Free energy of the Ising antiferromagnet in a field on the hyperoctagon lattice

The infinite hyperoctagon lattice has sites A, B, C and D in each cell (x,y,z). The bonds are A–B, A–C(1,0,0), A–D(0,0,−1), B–C, B–D, C–D(0,1,0) and their translates, where a bare letter means cell 0. Each site has a spin + or −, and δᵢⱼ is 1 for equal spins and 0 otherwise, while uᵢ is 1 for + and 0 for −. The Boltzmann weight has a factor (1/3)^δᵢⱼ for each bond and 5^uᵢ for each site. Up to a shift of the energy's zero, that is H = −ΣJσᵢσⱼ − hΣσᵢ with βJ = −0.549 and βh = 0.805. Z sums these weights on a box of N sites with free boundaries. Bound p = lim (ln Z)/N, which is −βf per site.

Bounds are rounded outwards (lower ones down, upper ones up), and the gaps between them come from the printed numbers.

Label sublattices by x + y + z mod 2, and give the states +, − independent probabilities (35/36, 1/36) on A₀, B₁, C₀ and D₀; (2/11, 9/11) on A₁, B₀, C₁ and D₁. By Gibbs–Bogoliubov, p is at least any state's entropy plus its mean log weight, here 0.3005 + 0.2992 ln(1/3) + 0.5770 ln 5, so p ≥ 0.9004.

Order the sites by z, then y, then x, then letter, and write the weight as a product of one factor W per site, which depends on that site and on a few earlier ones, its shield. Summing over the last site turns its W into a number R(shield), and so on backwards, so each site multiplies Z by between min R and max R. Moving a positive factor from some sites in one W to their translates in another leaves p unchanged, and can make R more even. Each site is numbered 0, and its shield 1, 2, … is the first k of its list, but always includes those before the semicolon, with which it interacts.
A: D(0,0,−1); C(0,−1,0), A(−1,0,0), C(1,−1,0), D(1,0,−1), D(1,1,−1), D(0,1,−1), D(−1,0,0), C(2,−1,0), D(−1,1,−1)
B: A; C(0,−1,0), A(−1,0,0), D(0,1,−1), D(−1,0,0), D(−1,1,−1), C(1,−1,0), D(−1,−1,0), C(−1,0,0), D(0,−1,0)
C: B, A(−1,0,0); D(0,1,−1), D(−1,1,−1), C(−1,0,0), D(0,2,−1), D(−1,0,0), D(1,1,−1), A, D(1,2,−1)
D: B, C(0,−1,0); D(−1,0,0), D(−1,−1,0), C(1,−1,0), D(0,−1,0), C, A, D(1,−1,0), D(1,0,−1)

With nothing moved, only the sites that interact with site 0 matter.
A: W = (1/3)^δ₀₁ · 5^u₀, so R(+) = 5/3 + 1 = 8/3, R(−) = 5 + 1/3 = 16/3.
B: W = (1/3)^δ₀₁ · 5^u₀, so R(+) = 5/3 + 1 = 8/3, R(−) = 5 + 1/3 = 16/3.
C: W = (1/3)^(δ₀₁ + δ₀₂) · 5^u₀, so R(++) = 5/9 + 1 = 14/9, R(+−) = R(−+) = 5/3 + 1/3 = 2, R(−−) = 5 + 1/9 = 46/9.
D: W = (1/3)^(δ₀₁ + δ₀₂) · 5^u₀, so R(++) = 5/9 + 1 = 14/9, R(+−) = R(−+) = 5/3 + 1/3 = 2, R(−−) = 5 + 1/9 = 46/9.
Hence 8/3 × 8/3 × 14/9 × 14/9 ≤ e^(4p) ≤ 16/3 × 16/3 × 46/9 × 46/9, and 0.711 ≤ p ≤ 1.653.

At k = 1, move factors from 1 of A to 0 of D; 1 of B to 0 of A; 2 of C to 0 of A; 1 of C to 0 of B; 1 of D to 0 of B and 2 of D to 0 of C.
A: W = (1/3)^δ₀₁ · 5^u₀ · (3/2)^u₁ · (5/7)^u₀ · (7/11)^u₀, so R(+) = 25/22 + 3/2 = 29/11, R(−) = 25/11 + 1/3 = 86/33.
B: W = (1/3)^δ₀₁ · 5^u₀ · (7/5)^u₁ · (7/11)^u₀ · (5/8)^u₀, so R(+) = 0.928 + 1.400 = 2.328, R(−) = 1.989 + 0.333 = 2.322.
C: W = (1/3)^(δ₀₁ + δ₀₂) · 5^u₀ · (11/7)^(u₁ + u₂) · (5/8)^u₀, so R(++) = 0.8574 + 2.4694 ≈ 3.327, R(+−) = R(−+) = 1.637 + 0.524 = 2.161, R(−−) = 3.125 + 0.111 = 3.236.
D: W = (1/3)^(δ₀₁ + δ₀₂) · 5^u₀ · (2/3)^u₀ · (8/5)^(u₁ + u₂), so R(++) = 128/135 + 64/25 = 2368/675, R(+−) = R(−+) = 16/9 + 8/15 = 104/45, R(−−) = 10/3 + 1/9 = 31/9.
Hence, rounding outwards, 86/33 × 2.321 × 2.160 × 104/45 ≤ e^(4p) ≤ 29/11 × 2.329 × 3.327 × 2368/675, and 0.851 ≤ p ≤ 1.068.

At k = 2, move factors from 1,2 of D to 0,2 of B; 1 of A to 0 of D; 1 of B to 0 of A; 2 of B to 0 of C; 2 of C to 0 of A; 1 of C to 0 of B; 1 of D to 0 of B and 2 of D to 0 of C.
A: W = (1/3)^δ₀₁ · 5^u₀ · (3/2)^u₁ · (8/11)^u₀ · (5/8)^u₀, so R(++) = R(+−) = 25/22 + 3/2 = 29/11, R(−+) = R(−−) = 25/11 + 1/3 = 86/33.
B: W = (1/3)^δ₀₁ · 5^u₀ · (3/2)^δ₀₂ · (11/8)^u₁ · (9/10)^u₂ · (5/8)^(2u₀), so R(++) = 1.208 + 1.238 = 2.446, R(+−) = 0.895 + 2.063 = 2.958, R(−+) = 2.637 + 0.300 = 2.937, R(−−) = 1.953 + 0.500 = 2.453.
C: W = (1/3)^(δ₀₁ + δ₀₂) · 5^u₀ · (10/9)^u₀ · (8/5)^(−u₀ + u₁ + u₂), so R(++) = 0.988 + 2.560 = 3.548, R(+−) = R(−+) = 1.852 + 0.533 = 2.385, R(−−) = 3.472 + 0.111 = 3.583.
D: W = (1/3)^(δ₀₁ + δ₀₂) · 5^u₀ · (2/3)^(u₀ + δ₁₂) · (8/5)^(u₁ + u₂), so R(++) = 0.632 + 1.707 = 2.339, R(+−) = R(−+) = 1.778 + 0.533 = 2.311, R(−−) = 2.222 + 0.074 = 2.296.
Hence, rounding outwards, 86/33 × 2.445 × 2.385 × 2.296 ≤ e^(4p) ≤ 29/11 × 2.958 × 3.584 × 2.339, and 0.888 ≤ p ≤ 1.046.

Next, arbitrary moved factors are optimized for each side separately, the lower one by a local search. The upper bound is then the Markov entropy decomposition, which replaces the entropy per site by that of a site given its shield. Gaps are relative to Δ = p − 0.6739, the gain over uniformly random states, which is 0.299 at the midpoint of the best bounds.
k | shield states | p ≥ | p ≤ | gap/Δ | time
1 | 12 | 0.913 | 1.060 | 49% | 0.08 s
2 | 16 | 0.934 | 1.026 | 31% | 0.08 s
3 | 32 | 0.961 | 0.992 | 10% | 0.09 s
4 | 64 | 0.962 | 0.988 | 8.7% | 0.1 s
6 | 256 | 0.968 | 0.980 | 4.0% | 0.2 s
8 | 1,024 | 0.9699 | 0.9770 | 2.4% | 0.9 s
10 | 4,096 | 0.9708 | 0.9759 | 1.7% | 6 s

The Bethe approximation, 0.9725, is not excluded by the bounds. At k = 6, the upper bound is 1.653 with nothing moved, 1.060 with one-site factors, 0.982 with pairs and 0.980 with triples, as with all factors.

The local distribution that attains the k = 10 upper bound has, uncertified, ⟨δᵢⱼ⟩ = 0.294 and ⟨uᵢ⟩ = 0.601, against 0.199 and 0.577 in the product state. With the weight 5^(uᵢ) changed to w^(uᵢ), w = 25/6 gives p ≤ 0.8676 and w = 6 gives p ≤ 1.0866. As p is convex in ln w, with slope ⟨uᵢ⟩, chords to p ≥ 0.9708 prove 0.566 ≤ ⟨uᵢ⟩ ≤ 0.636, averaged over sites.